Young-diagram inequalities for the SU(3) three-leg triangular strip

For each n ∈ ℤ, the sites aₙ, bₙ and cₙ have three states (colours), P swaps two sites, and

H = Σₙ [2 [P(aₙ, aₙ₊₁) + P(bₙ, bₙ₊₁) + P(cₙ, cₙ₊₁)] + P(aₙ, bₙ) + P(bₙ, cₙ) + P(bₙ, aₙ₊₁) + P(cₙ, bₙ₊₁)].

Bound the ground-state energy per cell, e, in exact rationals.

Bounds are rounded outwards (lower ones down, upper ones up), but values after ≈ are rounded to the nearest. The gap and percentages come from the printed bounds.

Averaged over n, let x = ⟨P(aₙ, aₙ₊₁) + P(cₙ, cₙ₊₁)⟩/2, y = ⟨P(bₙ, bₙ₊₁)⟩ and z = ⟨P(aₙ, bₙ) + P(bₙ, cₙ) + P(bₙ, aₙ₊₁) + P(cₙ, bₙ₊₁)⟩/4, so that e = 4x + 2y + 4z. A block here is two groups of sites, with one coupling inside each and one between them. The sum P(A) of all swaps in a group equals Σ(column − row) over the boxes of its Young diagram, which has at most three rows and is written by row lengths. The swaps across are P(A; B) = P(A ∪ B) − P(A) − P(B), and α⊗β → γ gives the diagrams of A, B and A ∪ B. A block's lowest level, averaged over its images under the lattice's symmetries, is a linear inequality on the means, and a linear program combines these.

Single bonds give x ≥ −1, y ≥ −1 and z ≥ −1, so e ≥ −4 − 2 − 4 = −10. Such blocks of three gain nothing in x, y and z alone.

Blocks of four sites:
- P(a₁, b₂; b₁, a₂) is least for [11]⊗[2] → [211], at −2 + 1 − 1 = −2, tied with [2]⊗[11] → [211] and [2]⊗[2] → [22], so x + y + 2z ≥ −2 (the last optimum had −4).
Then e = 2x + 2(x + y + 2z) ≥ −2 − 4 = −6. An optimal point is x = −1, y = −1, z = 0. Such blocks of five or six gain nothing in x, y and z alone.

All two-group blocks of up to six among seven consecutive sites (ordered a₁, b₁, c₁, a₂, …), with 9 unknowns, stay at −6.

From above, take products of antisymmetrized blocks. A swap is −1 inside one, and between blocks its mean is the chance of equal colours. Periods of 1, 2, 3 and 4 cells were searched.
- Single sites, repeated every three cells: give colour 1 to a₁, b₂, c₃, colour 2 to b₁, c₂, a₃ and colour 3 to c₁, a₂, b₃. Then x = 0, y = 0 and z = 0, so e ≤ 0.
- Pairs, repeated every three cells: antisymmetrize b₁b₂ in colours {1, 2}, c₂c₃ in colours {1, 2} and a₃a₄ in colours {1, 2}; give colour 3 to c₁, a₂, b₃. Then x = (4×0 − 2×1)/6 = −1/3, y = (−1 + 2×0)/3 = −1/3 and z = (4×1/2 + 8×0)/12 = 1/6, so e ≤ −4/3 ≈ −1.3333.
- Up to three sites, repeated every two cells: antisymmetrize a₁b₁a₂ in a singlet and c₁b₂c₂ in a singlet. Then x = (−2×1 + 2×1/3)/4 = −1/3, y = 1/3 and z = (−4×1 + 4×1/3)/8 = −1/3, so e ≤ −2.

Numerically, weighted clusters of 9 sites certify e ≥ −5.064 (3 s for the best cluster tried), and a matrix-product state of bond dimension 32 certifies e ≤ −3.371 (4 s). The gap between the rational bounds −6 and −2 is 4.00, about 60% of the best upper bound's depth below the infinite-temperature energy of 10/3.

The matrix-product state has x = −0.552, y = −0.425 and z = −0.079 (uncertified).

With coupling J on the z bonds, e = 4x + 2y + 4Jz. Other blocks then matter too:
- P(a₁, b₁, b₂, a₃; a₂) is least for [22]⊗[1] → [221], at −2 − 0 = −2, tied with [31]⊗[1] → [311], so x + z ≥ −1.
- P(b₁, c₁, a₂, c₂, b₃; b₂) is least for [32]⊗[1] → [321], at 0 − 2 = −2, tied with [41]⊗[1] → [411], so 2y + 3z ≥ −2.
- P(b₁, c₁, a₂, c₂, a₃; b₂) is least for [32]⊗[1] → [321], at 0 − 2 = −2, tied with [41]⊗[1] → [411], so y + 4z ≥ −2.
- P(b₁, b₂; c₁, a₂) is least for [11]⊗[2] → [211], at −2 + 1 − 1 = −2, tied with [2]⊗[11] → [211] and [2]⊗[2] → [22], so z ≥ −1/2.

J | optimal x, y, z | e ≥
0 to 7/4 | −1, −1, 0 | −6
7/4 to 3 | −3/5, −2/5, −2/5 | −16/5 − (8/5)J
3 to 8 | −1/2, 0, −1/2 | −2 − 2J